Thermal correlation of the spin-½ XYZ model on the three-leg ladder at T = 12

The infinite three-leg ladder has sites A, B and C in each cell (x). The bonds are A–A(1), A–B, B–B(1), B–C, C–C(1) and their translates, where a bare letter means cell 0. Each site has Pauli matrices X, Y, Z, and H is the sum of XᵢXⱼ + 2 YᵢYⱼ + 3 ZᵢZⱼ over bonds. Bound ⟨Z₁Z₂⟩, where spin 1 is on A and spin 2 is on A(1), in any equilibrium state at temperature T = 12 that has all of H's symmetries.

Bounds are rounded outwards (lower ones down, upper ones up), unless marked "about". Gaps come from the printed numbers.

In equilibrium no local operator a can lower the free energy, which gives the energy–entropy balance ⟨a†[H,a]⟩/T ≥ ⟨a†a⟩ ln(⟨a†a⟩/⟨aa†⟩). The right side is convex, and so at least its tangent (1 + t)⟨a†a⟩ − c⟨aa†⟩ whenever c ≥ eᵗ.

Number the nearby sites 3 = A(−1), 4 = B, 5 = A(2), 6 = B(1). Then [H, X₁] = −4iZ₁Y₂ − 4iZ₁Y₃ + 6iY₁Z₂ + 6iY₁Z₃ − 4iZ₁Y₄ + 6iY₁Z₄ and [H, Z₁] = −2iY₁X₂ − 2iY₁X₃ + 4iX₁Y₂ + 4iX₁Y₃ − 2iY₁X₄ + 4iX₁Y₄, and so on. Symmetry, with complex conjugation, reduces the averages needed below to m₁ = ⟨Z₁Z₂⟩, m₂ = ⟨X₁X₂⟩, m₃ = ⟨Y₁Y₂⟩, m₄ = ⟨Y₁Y₄⟩, m₅ = ⟨Z₁Z₄⟩, m₆ = ⟨Y₂Y₃⟩, m₇ = ⟨Y₂Y₄⟩, m₈ = ⟨Z₂Z₃⟩, m₉ = ⟨Z₂Z₄⟩, m₁₀ = ⟨X₁X₄⟩, m₁₁ = ⟨X₂X₃⟩ and m₁₂ = ⟨X₂X₄⟩. Each inequality is scaled to whole numbers.

For a lower bound:
a = X₂ + X₁ + iY₁Z₂ + iZ₁Y₂ has ⟨a†a⟩ = 4 − 4m₁ + 4m₂ + 4m₃, ⟨aa†⟩ = 4 + 4m₁ + 4m₂ − 4m₃ and ⟨a†[H,a]⟩ = 8 − 32m₁ − 8m₃ − 16m₄ − 24m₅ − 16m₆ − 16m₇ + 24m₈ + 24m₉ − 8m₁₀ − 8m₁₁ − 8m₁₂, and with t = 3/2, c = 9/2 gives 13 + 38m₁ + 12m₂ − 43m₃ − 2m₄ − 3m₅ − 2m₆ − 2m₇ + 3m₈ + 3m₉ − m₁₀ − m₁₁ − m₁₂ ≥ 0.
a = X₂ − X₁ − iY₁Z₂ + iZ₁Y₂ has ⟨a†a⟩ = 4 − 4m₁ − 4m₂ − 4m₃, ⟨aa†⟩ = 4 + 4m₁ − 4m₂ + 4m₃ and ⟨a†[H,a]⟩ = 40 − 64m₁ − 48m₂ − 56m₃ − 16m₄ − 24m₅ + 16m₆ + 16m₇ + 24m₈ + 24m₉ − 8m₁₀ + 8m₁₁ + 8m₁₂, and with t = 2, c = 15/2 gives 32 + 55m₁ − 33m₂ + 56m₃ − 2m₄ − 3m₅ + 2m₆ + 2m₇ + 3m₈ + 3m₉ − m₁₀ + m₁₁ + m₁₂ ≥ 0.
a = −iY₂ + X₁Z₂ + iY₁ − Z₁X₂ has ⟨a†a⟩ = 4 − 4m₁ − 4m₂ − 4m₃, ⟨aa†⟩ = 4 + 4m₁ + 4m₂ − 4m₃ and ⟨a†[H,a]⟩ = 32 − 56m₁ − 40m₂ − 48m₃ − 16m₄ − 24m₅ + 16m₆ + 16m₇ + 24m₈ + 24m₉ − 8m₁₀ + 8m₁₁ + 8m₁₂, and with t = 2, c = 15/2 gives 31 + 56m₁ + 58m₂ − 33m₃ − 2m₄ − 3m₅ + 2m₆ + 2m₇ + 3m₈ + 3m₉ − m₁₀ + m₁₁ + m₁₂ ≥ 0.
Added with weights 18, 17, 6, these make 964 + 1955m₁ + 3m₂ − 20m₃ − 82m₄ − 123m₅ + 10m₆ + 10m₇ + 123m₈ + 123m₉ − 41m₁₀ + 5m₁₁ + 5m₁₂ ≥ 0. As no m exceeds 1 in size, m₁ ≥ −1509/1955, about −0.772.

For an upper bound:
a = X₂ − X₁ + iY₁Z₂ − iZ₁Y₂ has ⟨a†a⟩ = 4 + 4m₁ − 4m₂ + 4m₃, ⟨aa†⟩ = 4 − 4m₁ − 4m₂ − 4m₃ and ⟨a†[H,a]⟩ = −40 − 64m₁ + 32m₂ − 56m₃ − 16m₄ − 24m₅ − 16m₆ − 16m₇ − 24m₈ − 24m₉ − 8m₁₀ + 8m₁₁ + 8m₁₂, and with t = 1/8, c = 17/15 gives −99 − 431m₁ + 79m₂ − 411m₃ − 40m₄ − 60m₅ − 40m₆ − 40m₇ − 60m₈ − 60m₉ − 20m₁₀ + 20m₁₁ + 20m₁₂ ≥ 0.
a = −iY₂ − X₁Z₂ + iY₁ + Z₁X₂ has ⟨a†a⟩ = 4 + 4m₁ + 4m₂ − 4m₃, ⟨aa†⟩ = 4 − 4m₁ − 4m₂ − 4m₃ and ⟨a†[H,a]⟩ = −32 − 56m₁ − 40m₂ + 16m₃ − 16m₄ − 24m₅ + 16m₆ + 16m₇ − 24m₈ − 24m₉ − 8m₁₀ − 8m₁₁ − 8m₁₂, and with t = 1/4, c = 9/7 gives −53 − 311m₁ − 283m₂ + 25m₃ − 28m₄ − 42m₅ + 28m₆ + 28m₇ − 42m₈ − 42m₉ − 14m₁₀ − 14m₁₁ − 14m₁₂ ≥ 0.
a = X₂ + X₁ − iY₁Z₂ − iZ₁Y₂ has ⟨a†a⟩ = 4 + 4m₁ + 4m₂ − 4m₃, ⟨aa†⟩ = 4 − 4m₁ + 4m₂ + 4m₃ and ⟨a†[H,a]⟩ = −8 − 32m₁ − 16m₂ − 8m₃ − 16m₄ − 24m₅ + 16m₆ + 16m₇ − 24m₈ − 24m₉ − 8m₁₀ − 8m₁₁ − 8m₁₂, and with t = 1, c = 11/4 gives 7 − 65m₁ + 5m₂ + 55m₃ − 4m₄ − 6m₅ + 4m₆ + 4m₇ − 6m₈ − 6m₉ − 2m₁₀ − 2m₁₁ − 2m₁₂ ≥ 0.
The positive operator (1 + Z₂Z₄)(1 + Z₁Z₄) gives 1 + m₁ + m₅ + m₉ ≥ 0.
The positive operator (1 + Z₂Z₃)(1 − Z₁Z₃) gives 1 − 2m₁ + m₈ ≥ 0.
Added with weights 5, 2, 36, 589, 589, these make 829 − 5706m₁ + 9m₂ − 25m₃ − 400m₄ − 11m₅ − 11m₈ − 11m₉ − 200m₁₀ ≥ 0. As no m exceeds 1 in size, m₁ ≤ 748/2853, about 0.262.

Imposing this for every a on k connected sites, at 12 equally spaced t up to ±1.375, with stationarity and positive density matrices on k + 1 sites, is a semidefinite program. Gaps are relative to the size of a 14-site cluster's uncertified −0.26.
k | shapes of k sites | unknown averages | m₁ ≥ | m₁ ≤ | gap | time
1 | 2 | 9 | −1.000 | 0.779 | 684% | 0.2 s
2 | 3 | 21 | −0.646 | 0.062 | 272% | 0.5 s
3 | 5 | 222 | −0.517 | −0.068 | 173% | 10 s

At k = 3, the range is [−1.000, 1.000] without the balance inequalities, [−0.961, 0.009] with only the negative t, [−0.518, −0.063] with only the positive t, and [−0.560, −0.065] with four t up to ±1.125. Leaving out stationarity gives [−0.519, −0.067]. At other temperatures, with the t spaced to suit, it is [−0.078, −0.051] at T = 48, [−0.197, −0.077] at T = 24, [−0.885, 0.016] at T = 6 and [−0.964, 0.091] at T = 3.